Pairing of 9 active electrons in shells on a sphere's surface: quasi-spin bounds

The model keeps six levels (l=0, l=1, l=2, l=3, l=4, l=5) at ε = 0, 1, 3, 6, 10, 15 (in model units), with room for 1, 3, 5, 7, 9, 11 time-reversed pairs. Of the 9 electrons, one in l=4 stays unpaired (seniority 1), and its fixed energy 10 is left out. With p_j pairs in level j, and S₊ = Σ S_j₊ creating a pair in any state,
H = 2 p₂ + 6 p₃ + 12 p₄ + 20 p₅ + 30 p₆ − G S₊S₋, G = 1.
Bound the lowest energy E in this sector.

Bounds are rounded outwards (lower ones down, upper ones up), and the terms that go into them to the safe side. Gaps come from the printed numbers, unless stated otherwise.

Blocking leaves Ω = 1, 3, 5, 7, 8, 11 places for 4 pairs. The levels are quasi-spins 1/2, 3/2, 5/2, 7/2, 4, 11/2, with S_j₊S_j₋ = p_j(Ω_j − p_j + 1). The Fermi sea p = (1, 3, 0, 0, 0, 0) gives E ≤ 6 − 1·(1·1 + 3·1) = 2. The total quasi-spin is ≤ 35/2, so its Casimir gives S₊S₋ ≤ 4·32 = 128 and E ≥ 6 − 1·128 = −122. The state φ that attains 128 fills each level to 4/35, and has energy (4/35)·610 − 128 ≤ −58.2.

Schur complement. The state φ draws 4 of 35 places without replacement, so its energy variance is (4·31/34)·[14300/35 − (610/35)²] ≤ 382.28. Orthogonal to φ the quasi-spin is ≤ 33/2, so S₊S₋ ≤ 3·31 and H ≥ 6 − 1·93 = −87. With φ's energy rounded down, the lower root of (−58.29 − E)(−87 − E) = 382.28 gives E ≥ −97.0.

Cauchy–Schwarz. With weights w = 0.05, 0.13, 0.19, 0.21, 0.2, 0.22 of sum 1, S₊S₋ ≤ Σ S_j₊S_j₋/w_j, so H ≥ Σ f_j(p_j) with convex f_j:
f₁ = −(1/0.05) p(2 − p), increments −20.0
f₂ = 2 p − (1/0.13) p(4 − p), increments −21.1, −5.7, 9.7
f₃ = 6 p − (1/0.19) p(6 − p), increments −20.3, −9.8, 0.7, 11.3, 21.8
f₄ = 12 p − (1/0.21) p(8 − p), increments −21.3, −11.8, −2.3, 7.2, 16.8, 26.3, 35.8
f₅ = 20 p − (1/0.2) p(9 − p), increments −20.0, −10.0, 0, 10.0, 20.0, 30.0, 40.0, 50.0
f₆ = 30 p − (1/0.22) p(12 − p), increments −20.0, −10.9, −1.8, 7.3, …, 70.9
The 4 smallest increments end at −20.0 (next: −20.0) and give p = (1, 1, 1, 1, 0, 0), so E ≥ −20 − 21.08 − 20.32 − 21.34 + 0 + 0 ≥ −82.8.

Two-level pieces. Write H as a sum of five pieces, each with one step of the spectrum and a share of G, so that E is at least the sum of their minima. With q pairs above level k, a piece is tridiagonal in q, for two quasi-spins that Perron–Frobenius makes maximal.
k | piece | quasi-spins | q | lowest ≥
1 | 2 q − 0.05 S₊S₋ | 1/2, 17 | 3 to 4 | 0.83
2 | 4 q − 0.16 S₊S₋ | 2, 31/2 | 0 to 4 | −7.99
3 | 6 q − 0.26 S₊S₋ | 9/2, 13 | 0 to 4 | −18.86
4 | 8 q − 0.3 S₊S₋ | 8, 19/2 | 0 to 4 | −26.33
5 | 10 q − 0.23 S₊S₋ | 12, 11/2 | 0 to 4 | −23.15
Piece 1 has diagonal (1.15, 1.8) and off-diagonal −0.05·(√124). Shifted by −0.83, its pivots are 0.320, 0.0013 > 0.
Piece 2 has diagonal (−0.64, −1.92, −2.56, −2.56, −1.92) and off-diagonal −0.16·(√124, √360, √522, √448). Shifted by 7.99, its pivots are 7.35, 5.64, 3.80, 1.91, 0.063 > 0.
Piece 3 has diagonal (−6.24, −6.22, −5.16, −3.06, 0.08) and off-diagonal −0.26·(√624, √1050, √1152, √828). Shifted by 18.86, its pivots are 12.6, 9.30, 6.07, 2.96, 0.039 > 0.
Summing all five, E ≥ −75.5.

Barta. No off-diagonal element of H is positive, so E is at least the least local energy Hψ/ψ of any ψ > 0. With the amplitude Π x_j^p_j on each placement of the 4 pairs, Hψ/ψ = Σ 2ε_j p_j − G[4 + (Σ p_j/x_j)(Σ (Ω_j − p_j) x_j)]. For x = 1, 0.922, 0.781, 0.637, 0.511, 0.41, the five lowest of the 104 fillings p and the highest are
(0, 0, 0, 0, 4, 0): 80 − 1·(4 + 7.8278·18.684) ≥ −70.26
(0, 0, 0, 0, 0, 4): 120 − 1·(4 + 9.7561·19.088) ≥ −70.23
(1, 0, 3, 0, 0, 0): 18 − 1·(4 + 4.8413·17.385) ≥ −70.17
(0, 0, 4, 0, 0, 0): 24 − 1·(4 + 5.1217·17.604) ≥ −70.17
(0, 0, 0, 4, 0, 0): 48 − 1·(4 + 6.2795·18.18) ≥ −70.17
(1, 1, 0, 0, 0, 2): 62 − 1·(4 + 6.9627·17.986) ≥ −67.24
So E ≥ −70.26.

The projected BCS state (S₁₊ + 0.92 S₂₊ + 0.79 S₃₊ + 0.65 S₄₊ + 0.52 S₅₊ + 0.41 S₆₊)⁴|blocked⟩/4! has a squared norm of about 1129, the t⁴ coefficient of (1 + t) (1 + 0.8464 t)³ (1 + 0.6241 t)⁵ (1 + 0.4225 t)⁷ (1 + 0.2704 t)⁸ (1 + 0.1681 t)¹¹. It has ⟨p⟩ ≈ 0.264, 0.692, 0.894, 0.888, 0.673, 0.589 and, from unrounded values, Σ 2ε_j⟨p_j⟩ ≤ 48.53 and ⟨S₊S₋⟩ ≥ 117.6637, so E ≤ 48.53 − 1·117.6637 ≤ −69.133. Barta's least and greatest local energies Hψ/ψ for a converged ψ > 0 (104 components, 30 ms) give −69.138 ≤ E ≤ −69.137, with ⟨p⟩ ≈ 0.265, 0.698, 0.901, 0.883, 0.664, 0.588. That upper bound is a gain of 71.137 on the sea, of which this projected state misses 0.0056%.

The column G = 1 gives the gap from each lower bound above to −69.137, as a share of that gain. The other two use their own gains, and retuned, unrounded bounds.
method | G = 0.25 | G = 1 | G = 4 | time
Casimir | 1201% | 74% | 14% | <1 ms
Schur | 1095% | 39% | 0.46% | <1 ms
Cauchy–Schwarz | 142% | 19% | 11% | 0.1 s
two-level pieces | 231% | 8.9% | 0.38% | 0.1 s
Barta | 80% | 1.6% | 0.061% | 50 ms